Boundary terms in a cluster bound for the t–J model on the square lattice at n = 1/4

Spin-½ electrons move on an infinite two-dimensional lattice, and the operators c are projected so that no site is doubly occupied. The bond vectors, in the lattice basis, are (1,0), (0,1). Each site has four bonds.

  H = Σ_bonds [−t T_ij + J(S_i·S_j − (1/4) n_i n_j)],

with T_ij = Σ_σ (c†_iσ c_jσ + h.c.), n_i = n_i↑ + n_i↓ and S_i the spin at i. Here t = 1 and J = 1. There are n = 1/4 electrons per site, and e is the ground-state energy per site.

Take the cluster 00 01 02 10 11 12, with sites numbered 1 to 6 in that order. Sites are named by position, so 10 is the site at (1,0). Which equalities between the means of equivalent operators raise its lower bound on e most, starting from equal weights?

Bounds are rounded outwards (lower ones down, upper ones up). Gaps and percentages come from the printed numbers.

Averaging a ground state over the lattice's symmetries keeps its energy and gives equivalent terms equal means. So if a cluster operator h has the same total coefficient, for each type of term, as one cell of H − μ Σ n_i, then e − 0.25μ = ⟨h⟩, which is at least the lowest level λ of h over all sectors of particle number and Sᶻ. Each bound has its own best μ, and a cluster's means refer to a mixture of the lowest states of h with the right density. The cluster has the bonds 12 14 23 25 36 45 56. Equal weights give
  h = −(2/7)(T_12 + T_14 + T_23 + T_25 + T_36 + T_45 + T_56) + (2/7)(S_1·S_2 + S_1·S_4 + S_2·S_3 + S_2·S_5 + S_3·S_6 + S_4·S_5 + S_5·S_6) − (1/14)(n_1 n_2 + n_1 n_4 + n_2 n_3 + n_2 n_5 + n_3 n_6 + n_4 n_5 + n_5 n_6) − μ[(1/6)(n_1 + n_2 + n_3 + n_4 + n_5 + n_6)],
and e ≥ −0.9605 at μ ≈ −3.25. The largest sector has 90 states. Some of the means that should agree are (uncertified)
  T_12 0.461, T_14 0.380, T_25 0.540;
  S_1·S_2 −0.023, S_1·S_4 −0.012, S_2·S_5 −0.048;
  n_1 n_2 0.030, n_1 n_4 0.016, n_2 n_5 0.063;
  n_1 0.207, n_2 0.336.

Upper bounds come from trial states. Uncorrelated sites, filled at random, have energy −0.03125. A Fermi sea with one fixed spin direction on each site (a net spin of 0.12 per site) gives e ≤ −0.6563. Separate strips holding 7/8 of the bonds, in matrix-product states of bond dimension 120, give e ≤ −0.7060. A gap is the distance from a lower bound to −0.7060, relative to the energy −0.03125 + 0.7060 ≈ 0.6748 gained over the uncorrelated sites.

If operators F and G are equivalent in the lattice, a multiple of F − G may be added to h, and the best one forces ⟨F⟩ = ⟨G⟩. Below, operators are averaged over the permutations generated by (1 3)(4 6) and (1 4)(2 5)(3 6). For the five types of operator whose means disagree most, among simple ones on up to three orbitals, imposing just the most violated relation gives
  T_25 − T_14, with mean 0.160: e ≥ −0.9490;
  n_2 − n_1, with mean 0.129: e ≥ −0.9411;
  n_2 T_45 − n_1 T_45, with mean 0.053: e ≥ −0.9505;
  n_2 n_5 − n_1 n_4, with mean 0.047: e ≥ −0.9505;
  n_2 T_15 − n_1 T_24, with mean 0.044: e ≥ −0.9505.
Each step below makes such trials and keeps the best, reoptimizing all coefficients. An arrow is a translation, and ~ another symmetry.
step | F | G | their sites | ⟨F⟩, ⟨G⟩ before | both after | lower bound | its rise as a share of the starting gap
1 | n_2 | n_1 | 01 → 00 | 0.336, 0.207 | 0.250 | −0.9411 | 7.6%
2 | T_14 | T_25 | 00 10 → 01 11 | 0.459, 0.435 | 0.449 | −0.9399 | 0.5%
3 | T_14 | T_12 | 00 10 ~ 00 01 | 0.449, 0.439 | 0.443 | −0.9397 | 0.1%

Every step only shifts weight between terms that h already had. Rounded to three decimals, the final certificate, at μ = −3.253, adds to h
  0.471(n_2 − n_1) + 0.079(T_14 − T_25) + 0.047(T_14 − T_12).
With 0, 1, 2, … electrons the lowest levels are about 0.00, −0.126, −0.126, 0.16, 0.48, 1.20, 1.86. The proved minimum gives e ≥ −0.1265 − 3.253 × 0.25 ≥ −0.9398. Keeping more decimals of the minimum gives −0.9397.

Optimizing the weights of H's terms imposes 7 relations and gives −0.9393. Whole families, with S_ij = ½ c†_i σ c_j + h.c. (σ being the Pauli matrices), add next to nothing to that. The trials were of n_k T_ij, S_k·S_ij, n_k n_i n_j and n_k S_i·S_j, alone and in combination.

The gap 0.2333 of the best bound splits among the terms of H by the difference of their uncertified means:
term | coefficient per site | mean in the bound | in the best trial state | part of the gap
T_ij | −2 | 0.4422 | 0.3274 | 0.2296
S_i·S_j | 2 | −0.0206 | −0.0151 | 0.0110
n_i n_j | −0.5 | 0.0275 | 0.0421 | −0.0073

Result: −0.9393 ≤ e ≤ −0.7060, a gap of 35%. The lower bound comes from optimizing the weights of H's terms, by a separate certificate that is not shown. The best mean-field energy found, −0.6563, is too high by 0.0497 to 0.2830.